Choosing moments to bound the energy of an open chain of 8 sites in the attractive Hubbard model

The eight sites have one orbital each, and the seven bonds are 1–2–…–8. The Hamiltonian is H = −t Σ hᵢⱼ + Σ εᵢnᵢ + U Σ nᵢ↑nᵢ↓, where hᵢⱼ = Σσ (c†ᵢσ cⱼσ + h.c.) hops along a bond. Here t = 1 and U = −2, so energies are in units of t. The site energy εᵢ is 2 on sites 2 and 7, and 0 elsewhere.

E₀ is the lowest energy of this finite lattice model with four electrons. Which of nine families of constraints raise a lower bound on it most cheaply?

Bounds are rounded outwards (lower ones down, upper ones up), and in the table of candidates, shares between 1.5% and 2% are rounded down. Unless stated otherwise, gaps and percentages come from the printed numbers.

The one-electron levels are −1.716, −1, −0.483, −0.247, 0.437, 1.445, 2.763 and 2.802, so four free electrons close a shell below a gap of 0.517, at a total of −5.43. With the interaction, the best determinant found gives E₀ ≤ −7.11251, and a Lanczos vector of spin 0 over 784 determinants gives E₀ ≤ −7.44924. Their difference, 0.33673, serves as the correlation energy.

A ground state makes the matrix ⟨A†B⟩ positive semidefinite for A, B in any list of operators, and has ⟨A†(Σnᵢ − 4)⟩ = 0, so the least ⟨H⟩ under these conditions is a lower bound. The first list has 1, cᵢσ, nᵢ, nᵢ↑nᵢ↓, cᵢ↑cᵢ↓, the spins Sᵢ and their adjoints. Averaging over spin rotations and the symmetry (1↔8, 2↔7, 3↔6, 4↔5) leaves 116 unknown moments, and the bound is −9.43188, which up to rounding is the free value plus U for two pairs. No state has the optimal moments found. They make site 4 empty, single and double with probabilities p₀ = 0.613, p₁ = 0.000 and p₂ = 0.387, for which Cauchy–Schwarz limits √(⟨h₃₄⟩² + ⟨h₄₅⟩²) to √(8p₁)(√p₀ + √p₂) = 0.00, yet they have √(1.476² + 0.978²) = 1.77.

At site 2 the equations of motion are
  [c₂↑, H] = 2c₂↑ − c₁↑ − c₃↑ − 2n₂↓c₂↑,
  [n₂↓c₂↑, H] = −(n₂↓c₁↑ − S⁻₂c₁↓ + c†₁↓c₂↑c₂↓) − (n₂↓c₃↑ − S⁻₂c₃↓ + c†₃↓c₂↑c₂↓).
They suggest some of these nine candidates, each taken together with adjoints, spin-rotated images and i ↔ j:
- Hubbard operators: nᵢ↓cᵢ↑ on the 8 sites
- bond hops: c†ᵢσ cⱼσ′ on the 7 bonds
- spin-dressed electrons: Sᶻᵢcⱼ↑ + S⁻ᵢcⱼ↓ on the 7 bonds
- pair-dressed holes: c†ⱼ↓cᵢ↑cᵢ↓ on the 7 bonds
- exchange operators: Sᵢ·Sⱼ on the 7 bonds
- assisted hops: Σσ (nᵢ,−σ − ½)c†ᵢσ cⱼσ on the 7 bonds
- distant charge dressings: nᵢcₖ↑ on the 6 pairs i, k two bonds apart
- two-site density matrices: ρ ⪰ 0 on the 7 bonds
- three-site density matrices: ρ ⪰ 0 on the 6 connected triples

Each round tries every candidate left. The table gives the share of the remaining gap that it closes, and in brackets the moments that it adds. Of those that close at least 2% and a third of the round's largest share, the best per added moment is kept. A row ends when its family is kept. We stop after six rounds. Figures for sets whose bounds aren't printed use unrounded values.

candidate | round 1 | round 2 | round 3 | round 4 | round 5 | round 6
Hubbard operators | 91% (44) | 84% (33)
bond hops | 90% (115) | 84% (108) | 25% (108) | 11% (99) | 0.3% (81) | 1% (81)
spin-dressed electrons | 54% (95) | 31% (84) | 46% (126)
pair-dressed holes | 0% (88) | 36% (81) | 33% (123) | 52% (186) | 56% (153)
exchange operators | 0% (54) | 0% (54) | 0% (54) | 0% (54) | 0% (39) | 0% (39)
assisted hops | 54% (194) | 48% (183) | 2% (180) | 1% (180) | 1.7% (126) | 0.3% (126)
distant charge dressings | 0% (76) | 1% (76) | 17% (103) | 20% (170) | 12% (146) | 27% (196)
two-site density matrices | 54% (11)
three-site density matrices | 89% (224) | 77% (213) | 36% (204) | 57% (171)

round | added | moments | largest block | seconds for the kept set | E₀ ≥ | gap/correlation energy
1 | two-site density matrices | 127 | 8 | 0.04 | −8.36210 | 271%
2 | Hubbard operators | 160 | 8 | 0.05 | −7.59146 | 42%
3 | spin-dressed electrons | 286 | 15 | 0.09 | −7.52654 | 23%
4 | three-site density matrices | 457 | 15 | 0.2 | −7.48257 | 9.9%
5 | pair-dressed holes | 610 | 22 | 0.3 | −7.46397 | 4.4%
6 | distant charge dressings | 806 | 28 | 0.5 | −7.46001 | 3.2%

The pair-dressed holes work together with the two-site density matrices: they raise the bound by under 0.001 in round 1, but by 0.325 in round 2. Once the Hubbard operators are in, the gain from bond hops falls from 0.771 to 0.035. Leaving one family out of the final set multiplies its gap by 1.00 (two-site density matrices), 4.9 (Hubbard operators), 3.3 (spin-dressed electrons), 2.5 (three-site density matrices), 2.7 (pair-dressed holes) and 1.37 (distant charge dressings).

Here are some uncertified moments of the optima found, beside the symmetry-averaged trial state's. Some spin correlations are left out.

moment | round 1 | round 2 | round 6 | trial state
⟨n₁⟩ | 0.105 | 0.073 | 0.036 | 0.025
⟨n₂⟩ | 0.119 | 0.093 | 0.087 | 0.085
⟨n₃⟩ | 0.912 | 1.006 | 1.065 | 1.079
⟨n₄⟩ | 0.864 | 0.829 | 0.812 | 0.812
⟨n₁↑n₁↓⟩ | 0.028 | 0.023 | 0.007 | 0.003
⟨n₂↑n₂↓⟩ | 0.016 | 0.005 | 0.005 | 0.005
⟨n₃↑n₃↓⟩ | 0.378 | 0.379 | 0.378 | 0.382
⟨n₄↑n₄↓⟩ | 0.354 | 0.266 | 0.243 | 0.242
⟨h₁₂⟩ | 0.211 | 0.127 | 0.099 | 0.086
⟨h₂₃⟩ | 0.638 | 0.591 | 0.592 | 0.591
⟨h₃₄⟩ | 1.354 | 1.441 | 1.525 | 1.544
⟨h₄₅⟩ | 1.332 | 0.952 | 0.839 | 0.819
⟨S₁·S₂⟩ | – | – | −0.003 | −0.002
⟨S₂·S₃⟩ | – | – | −0.036 | −0.036
⟨S₃·S₄⟩ | – | – | −0.156 | −0.159
⟨S₄·S₅⟩ | – | – | −0.058 | −0.056

With the multipliers checked in interval arithmetic, the families kept give −7.46001 ≤ E₀ ≤ −7.44924. For other values of U, here is the bracket with the first list and Hubbard operators, and the share of it that one more family closes.

U | −8 | 1 | 2 | 4 | 8 | 16
E₀ ≤ | −17.348 | −4.840 | −4.468 | −4.076 | −3.789 | −3.623
E₀ ≥ | −17.638 | −4.928 | −4.731 | −4.585 | −4.508 | −4.469
bond hops | 33% | 25% | 36% | 36% | 35% | 37%
spin-dressed electrons | 34% | 65% | 66% | 66% | 64% | 62%
pair-dressed holes | 38% | 27% | 23% | 11% | 4% | 2%
exchange operators | 0% | 0% | 0% | 0% | 0% | 0%
assisted hops | 17% | 3% | 20% | 34% | 51% | 65%
distant charge dressings | 8% | 34% | 28% | 14% | 8% | 6%
two-site density matrices | 6% | 10% | 12% | 7% | 4% | 2%
three-site density matrices | 84% | 48% | 57% | 64% | 71% | 76%